Ground state of a quantum graph with two independent loops and six Dirichlet ends

The wires are AB, AD, BC, CE, CF, DH, EG, FH, FJ, GI, HJ, IK, JL, AO, BO, DO, EO, GO, IO of length 1. On each, the Hamiltonian is −d²/dx². At an end marked O, ψ = 0. At the vertices A to L, ψ is continuous and its outgoing slopes add up to zero. Bound the lowest level λ₁.

Bounds are rounded outwards (lower ones down, upper ones up), and the tabulated energies are rounded up. Gaps come from the printed bounds.

The total length is 19, and cutting IK or JL would isolate a part from O, so rearrangement onto an interval with one free end gives λ₁ ≥ π²/1444 ≥ 0.00683.

The torsion function w solves −w″ = 1. Its vertex values, named after the vertices, obey Σ(own − neighbour's)/ℓ = Σℓ/2, summed over a vertex's wires, of lengths ℓ:

6A − 2B − 2D = 3
−2A + 6B − 2C = 3
−2B + 6C − 2E − 2F = 3
−2A + 6D − 2H = 3
−2C + 6E − 2G = 3
−2C + 6F − 2H − 2J = 3
−2E + 6G − 2I = 3
−2D − 2F + 6H − 2J = 3
−2G + 6I − 2K = 3
−2F − 2H + 6J − 2L = 3
−2I + 2K = 1
−2J + 2L = 1

So (A, B, C, D, E, F, G, H, I, J, K, L) = (329, 363, 574, 438, 340, 833, 260, 799, 254, 940, 316, 1002)/124.

wire | ℓ | w, with x from the first end | maximum | ∫w | ∫w²
AB | 1 | 329/124 + 24x/31 − x²/2 | 2.953 at x = 24/31 | 2.8737 | 8.27
AD | 1 | 329/124 + 171x/124 − x²/2 | 3.532 at D | 3.1761 | 10.15
BC | 1 | 363/124 + 273x/124 − x²/2 | 4.629 at C | 3.8616 | 15.15
CE | 1 | 287/62 − 43x/31 − x²/2 | 4.629 at C | 3.7688 | 14.50
CF | 1 | 287/62 + 321x/124 − x²/2 | 6.718 at F | 5.7567 | 33.50
DH | 1 | 219/62 + 423x/124 − x²/2 | 6.444 at H | 5.0712 | 26.43
EG | 1 | 85/31 − 9x/62 − x²/2 | 85/31 at E | 2.5027 | 6.30
FH | 1 | 833/124 + 7x/31 − x²/2 | 6.743 at x = 7/31 | 6.6640 | 44.42
FJ | 1 | 833/124 + 169x/124 − x²/2 | 235/31 at J | 7.2325 | 52.37
GI | 1 | 65/31 + 14x/31 − x²/2 | 2.199 at x = 14/31 | 2.1559 | 4.65
HJ | 1 | 799/124 + 203x/124 − x²/2 | 235/31 at J | 7.0954 | 50.45
IK | 1 | 127/62 + x − x²/2 | 79/31 at K | 2.3817 | 5.69
JL | 1 | 235/31 + x − x²/2 | 8.081 at L | 7.9140 | 62.65
AO | 1 | 329/124 − 267x/124 − x²/2 | 2.653 at A | 1.4099 | 2.58
BO | 1 | 363/124 − 301x/124 − x²/2 | 2.927 at B | 1.5470 | 3.11
DO | 1 | 219/62 − 94x/31 − x²/2 | 3.532 at D | 1.8495 | 4.46
EO | 1 | 85/31 − 139x/62 − x²/2 | 85/31 at E | 1.4543 | 2.74
GO | 1 | 65/31 − 99x/62 − x²/2 | 65/31 at G | 1.1317 | 1.65
IO | 1 | 127/62 − 48x/31 − x²/2 | 2.048 at I | 1.1075 | 1.58

For a positive function, the least value of −w″/w is a lower bound (Barta), so λ₁ ≥ 1/max w ≥ 0.1237. As a trial state, w gives λ₁ ≤ ∫w/∫w² ≈ 68.95/350.7, at most 0.1967.

Grounding one more vertex (ψ = 0 there) gives a lowest level of at most λ₂. The new torsion function peaks at 7.050 for A, 6.885 for B, 83/16 for C, 5.768 for D, 43/6 for E, 2.309 for F, 7.797 for G, 2.471 for H, 7.974 for I, 102/43 for J, 8.030 for K and 3.727 for L. With F grounded it has A = 231/152, B = 115/76, C = 231/152, D = 235/152, E = 235/152, G = 123/76, H = 123/76, I = 275/152, J = 275/152, K = 351/152, L = 351/152 and peaks at K and at L, so Barta gives λ₂ ≥ 0.433.

With more digits, the energy of w is 68.954/350.66 ≈ 0.19664, and its variance is 19/350.66 − 0.19664² ≈ 0.01552. Temple's bound is 0.19664 − 0.01552/(0.433 − 0.19664), so λ₁ ≥ 0.1309, above Barta's 0.1237. Each further step solves −v″ = w and replaces w by v. The table gives its energy and variance, and Temple's bound both with λ₂ ≥ 0.433 and with λ₂ ≥ 0.622, which an exact count of levels proves.

step | upper | variance | lower, with 0.433 | with 0.622 | smaller gap/upper | time so far
1 | 0.19665 | 0.01552 | 0.1309 | 0.1601 | 19% | <1 ms
2 | 0.17832 | 0.000673 | 0.1756 | 0.1768 | 0.85% | 3 ms
3 | 0.17703 | 4.9×10⁻⁵ | 0.17683 | 0.17691 | 0.068% | 6 ms
4 | 0.17692537 | 3.81×10⁻⁶ | 0.1769104 | 0.1769168 | 0.0048% | 8 ms